Proving Temple's hypothesis for ¹Σ⁺, ³Σ⁺ and ³Π in BHe⁵⁺ at R = 0.25 bohr

Two electrons move in the continuum around fixed nuclei: B and He are a distance R apart, where R = 0.25. In atomic units Ĥ = h₁ + h₂ + 1/r₁₂, with h = −∇²/2 − 5/r_B − 2/r_He. Energies omit the nuclear repulsion, 10/0.25 = 40. The point group is C∞v, of whose rotations about the z axis only multiples of 45° are used to sort the states. In each of the sectors ¹Σ⁺ (totally symmetric), ³Σ⁺ and ³Π (transforming like x), the levels are E₀ ≤ E₁ ≤ …, with each multiplet counted once. How much repulsion must a bound on E₁ keep for Temple's inequality to bound E₀?

Bounds are rounded outwards (lower ones and ρ down, upper ones up). Gaps and widths come from the printed numbers, and the gaps are rounded up.

For a normalized ψ of K symmetrized correlated Gaussians, λ = ⟨Ĥ⟩ is an upper bound and r = (Ĥ − λ)ψ is the residual. If λ < ρ ≤ E₁, then (Ĥ − E₀)(Ĥ − ρ) ≥ 0, which gives Temple's E₀ ≥ λ − ‖r‖²/(ρ − λ). Even with half its kinetic energy, h is certified to stay above −34. So with T the electrons' kinetic energy and any s > 0, Ĥ + c ≥ (T + s)/2 for c = 68 + s/2. Dividing the product by Ĥ + c discounts the residual's short wavelengths, and gives the weighted bound E₀ ≥ λ − μ(ρ + c)/(ρ − λ) for a certified μ ≥ 2⟨r|(T + s)⁻¹|r⟩. Both norms are rounded up far enough to cover the rounding of λ.

The states of h below −1.29 are counted by the eigenvalues above 1 of its Birman–Schwinger kernel. Expanding that in 1300 Sturmians, with a bound on the rest, shows that eigenvalue number 31 is at most 0.887, so there are only 30: 10×σ + 6×π + 3×δ + φ. Gaussian orbitals |i⟩ approximate those, and 5×σ + 3×π + δ more, marked °, allow for correlation. Bounds on their residuals prove h ≥ Σ eᵢ|i⟩⟨i| − 1.29(1 − P), where P projects on all 43. These are the main ones used below, with their radius about the centre of charge, their mean inverse distance from each kind of centre (which shows where they sit) and their e:

orbital | √⟨r²⟩ | ⟨1/r_B⟩ | ⟨1/r_He⟩ | e
1σ | 0.302 | 5.42 | 3.94 | −19.673
2σ | 0.729 | 1.95 | 2.13 | −6.593
1π | 0.813 | 1.66 | 1.60 | −5.918
3σ | 1.03 | 1.52 | 1.31 | −5.464
4σ | 1.8 | 0.83 | 0.88 | −2.851
2π | 1.6 | 0.78 | 0.79 | −2.733
3π | 2.0 | 0.75 | 0.73 | −2.661
6σ | 2.2 | 0.71 | 0.64 | −2.521
7σ | 3.4 | 0.46 | 0.48 | −1.584
4π | 3.2 | 0.44 | 0.44 | −1.536
6π | 3.6 | 0.43 | 0.42 | −1.506
10σ | 3.8 | 0.41 | 0.38 | −1.445
11σ° | 1.9 | 1.19 | 1.35 | −0.396
7π° | 2.0 | 1.15 | 1.08 | −0.346
12σ° | 1.9 | 1.40 | 1.26 | −0.108
15σ° | 0.45 | 9.47 | 3.63 | 16.011

Without repulsion a configuration has its bare energy, the sum of its e. A state with an electron outside P is only known to lie above −19.673 − 1.29 = −20.963, a ceiling on every bound from these orbitals. Bazley's projection restores part of the repulsion: by Cauchy–Schwarz, 1/r₁₂ is at least the operator that is (Q r₁₂ Q)⁻¹ on a set Q of configurations and 0 elsewhere, so that replacement lowers every level. A bound is set either by an eigenvalue of the matrix inside Q or by something left outside. Q starts from the lowest two configurations. Each later step adds the lowest one outside if that holds the bound down, and otherwise the one that gains most at that step. The first few give a certificate: with their bare energies D on a diagonal and a rounded matrix M ≥ Q r₁₂ Q, completing squares in D + M⁻¹ − x leaves as many negative ones as there are eigenvalues below x. That is done with the exact M⁻¹ and shown rounded, without terms under 0.0005, and rounding M and x can leave it a little below the table's row for the same configurations. The conclusions use each table's last row, and not these short certificates. Each table also shows how far below λ the two bounds on E₀ fall with that ρ, rounded up.

¹Σ⁺ has 15·16/2 (σ⊗σ) + 9·10/2 (π⊗π) + 4·5/2 (δ⊗δ) + 1·2/2 (φ⊗φ) = 176 configurations. With K = 256 (38 s), λ = −35.9638876, ‖r‖² = 2.65, s = 20, c = 78 and μ = 2.46×10⁻⁶.

added to Q | its bare energy | ρ set by | ρ | ρ − λ | Temple gap | weighted gap
nothing |  | 1σ 2σ | −26.266 | 9.6978876 | 0.274 | 0.0000132
(1σ)² | −19.673 − 19.673 = −39.346 | 1σ 2σ | −26.266 | 9.6978876 | 0.274 | 0.0000132
1σ 2σ | −19.673 − 6.593 = −26.266 | 1σ 3σ | −25.137 | 10.8268876 | 0.245 | 0.0000121
1σ 3σ | −19.673 − 5.464 = −25.137 | Q's matrix | −24.795 | 11.1688876 | 0.238 | 0.0000118
1σ 4σ | −19.673 − 2.851 = −22.524 | Q's matrix | −24.736 | 11.2278876 | 0.237 | 0.0000117
1σ 11σ° | −19.673 − 0.396 = −20.069 | Q's matrix | −24.696 | 11.2678876 | 0.236 | 0.0000117
1σ 7σ | −19.673 − 1.584 = −21.257 | Q's matrix | −24.649 | 11.3148876 | 0.235 | 0.0000116
all 176 |  | Q's matrix | −24.489 | 11.4748876 | 0.231 | 0.0000115

Dropping the repulsion already gives ρ > λ. For the first three, with x = −24.798:

rows of M | rows of M⁻¹, to four decimals | diagonal of D + M⁻¹ − x
0.384  −0.028  −0.107 | 2.6917  0.0964  0.2889 | −11.8563
−0.028  0.683  0.033 | 0.0964  1.4700  −0.0387 | 0.0020
−0.107  0.033  0.986 | 0.2889  −0.0387  1.0468 | 0.7078

The quadratic form is about −11.856(v₁ − 0.008v₂ − 0.024v₃)² + 0.715(v₃ − 0.051v₂)² + 0.0009v₂². Outside Q nothing is below 1σ 4σ at −22.524, so E₁ ≥ −24.798, against the table's −24.795.

³Σ⁺ has 15·14/2 (σ⊗σ) + 9·8/2 (π⊗π) + 4·3/2 (δ⊗δ) = 147 configurations. With K = 256 (38 s), λ = −24.74755, ‖r‖² = 2.90, s = 20, c = 78 and μ = 2.03×10⁻⁵.

added to Q | its bare energy | ρ set by | ρ | ρ − λ | Temple gap | weighted gap
nothing |  | 1σ 3σ | −25.137 | −0.38945 | no bound | no bound
1σ 2σ | −19.673 − 6.593 = −26.266 | Q's matrix | −24.954 | −0.20645 | no bound | no bound
1σ 3σ | −19.673 − 5.464 = −25.137 | Q's matrix | −24.137 | 0.61055 | 4.75 | 0.00180
1σ 6σ | −19.673 − 2.521 = −22.194 | Q's matrix | −24.107 | 0.64055 | 4.53 | 0.00171
1σ 12σ° | −19.673 − 0.108 = −19.781 | Q's matrix | −24.085 | 0.66255 | 4.38 | 0.00166
1σ 10σ | −19.673 − 1.445 = −21.118 | Q's matrix | −24.063 | 0.68455 | 4.24 | 0.00160
1σ 15σ° | −19.673 + 16.011 = −3.662 | Q's matrix | −24.052 | 0.69555 | 4.17 | 0.00158
all 147 |  | Q's matrix | −24.014 | 0.73355 | 3.96 | 0.00150

In this order it takes two configurations to lift ρ above λ. For the first three, with x = −24.109:

rows of M | rows of M⁻¹, to four decimals | diagonal of D + M⁻¹ − x
0.763  −0.025  −0.003 | 1.3118  0.0345  0.0064 | −0.8452
−0.025  1.003  −0.277 | 0.0345  1.0357  0.1369 | 0.0077
−0.003  −0.277  2.096 | 0.0064  0.1369  0.4952 | 2.4102

The quadratic form is about 2.410(v₃ + 0.003v₁ + 0.057v₂)² − 0.845(v₁ − 0.040v₂)² + 0.0013v₂². Outside Q nothing is below 1σ 4σ at −22.524, so E₁ ≥ −24.109, against the table's −24.107.

³Π has 15·9 (σ⊗π) + 9·4 (π⊗δ) + 4·1 (δ⊗φ) = 175 configurations. With K = 256 (56 s), λ = −24.189020, ‖r‖² = 2.72, s = 20, c = 78 and μ = 1.53×10⁻⁵. This ψ also reaches ³Φ, which Bazley's bound puts above −20.963.

added to Q | its bare energy | ρ set by | ρ | ρ − λ | Temple gap | weighted gap
nothing |  | 1σ 2π | −22.406 | 1.783020 | 1.53 | 0.000478
1σ 1π | −19.673 − 5.918 = −25.591 | 1σ 2π | −22.406 | 1.783020 | 1.53 | 0.000478
1σ 2π | −19.673 − 2.733 = −22.406 | 1σ 3π | −22.334 | 1.855020 | 1.47 | 0.000460
1σ 3π | −19.673 − 2.661 = −22.334 | Q's matrix | −21.767 | 2.422020 | 1.13 | 0.000356
1σ 7π° | −19.673 − 0.346 = −20.019 | Q's matrix | −21.750 | 2.439020 | 1.12 | 0.000353
1σ 4π | −19.673 − 1.536 = −21.209 | Q's matrix | −21.745 | 2.444020 | 1.12 | 0.000353
1σ 6π | −19.673 − 1.506 = −21.179 | Q's matrix | −21.727 | 2.462020 | 1.11 | 0.000350
all 175 |  | Q's matrix | −21.697 | 2.492020 | 1.10 | 0.000346

Dropping the repulsion already gives ρ > λ. For the first three, with x = −21.768:

rows of M | rows of M⁻¹, to four decimals | diagonal of D + M⁻¹ − x
0.824  −0.021  −0.235 | 1.2594  0.0149  0.1593 | −2.5636
−0.021  1.520  0.024 | 0.0149  0.6582  −0.0066 | 0.0202
−0.235  0.024  1.856 | 0.1593  −0.0066  0.5590 | −0.0070

The quadratic form is about −2.564(v₁ − 0.006v₂ − 0.062v₃)² + 0.0203(v₂ − 0.281v₃)² + 0.0013v₃². Outside Q nothing is below 1σ 4π at −21.209, so E₁ ≥ −21.768, against the table's −21.767.

Below, E₀ is enclosed by λ and the smallest gap. Separate Ritz calculations bound E₁ from above. The width of E₀'s enclosure is given relative to the ionization energy (the ion's ground energy, from a separate trial function, less this level's upper bound: −19.670 + 35.963 = 16.293 for ¹Σ⁺, −19.670 + 24.747 = 5.077 for ³Σ⁺, −19.670 + 24.189 = 4.519 for ³Π).

sector | leading configurations of E₀ → E₁ (uncertified) | E₀ | width | E₁ | E₁ − E₀
¹Σ⁺ | (1σ)² (99%) → 1σ 2σ (96%) | [−35.9638991, −35.9638876] | 0.000071% | [−24.489, −24.414] | [11.474, 11.550]
³Σ⁺ | 1σ 2σ (98%) → 1σ 3σ (98%) | [−24.74905, −24.74755] | 0.030% | [−24.014, −24.002] | [0.733, 0.748]
³Π | 1σ 1π (98%) → 1σ 2π (67%) | [−24.189366, −24.189020] | 0.0077% | [−21.697, −21.672] | [2.492, 2.518]

The second Ritz value of ψ's Gaussians, −24.233 in ¹Σ⁺ and −21.645 in ³Π, is above E₁ and would be a false ρ. The lowest triplet is ³Σ⁺, as the same methods give ³Π ≥ −24.189366, ³Δ ≥ −21.676 and at least −20.963 in every other sector.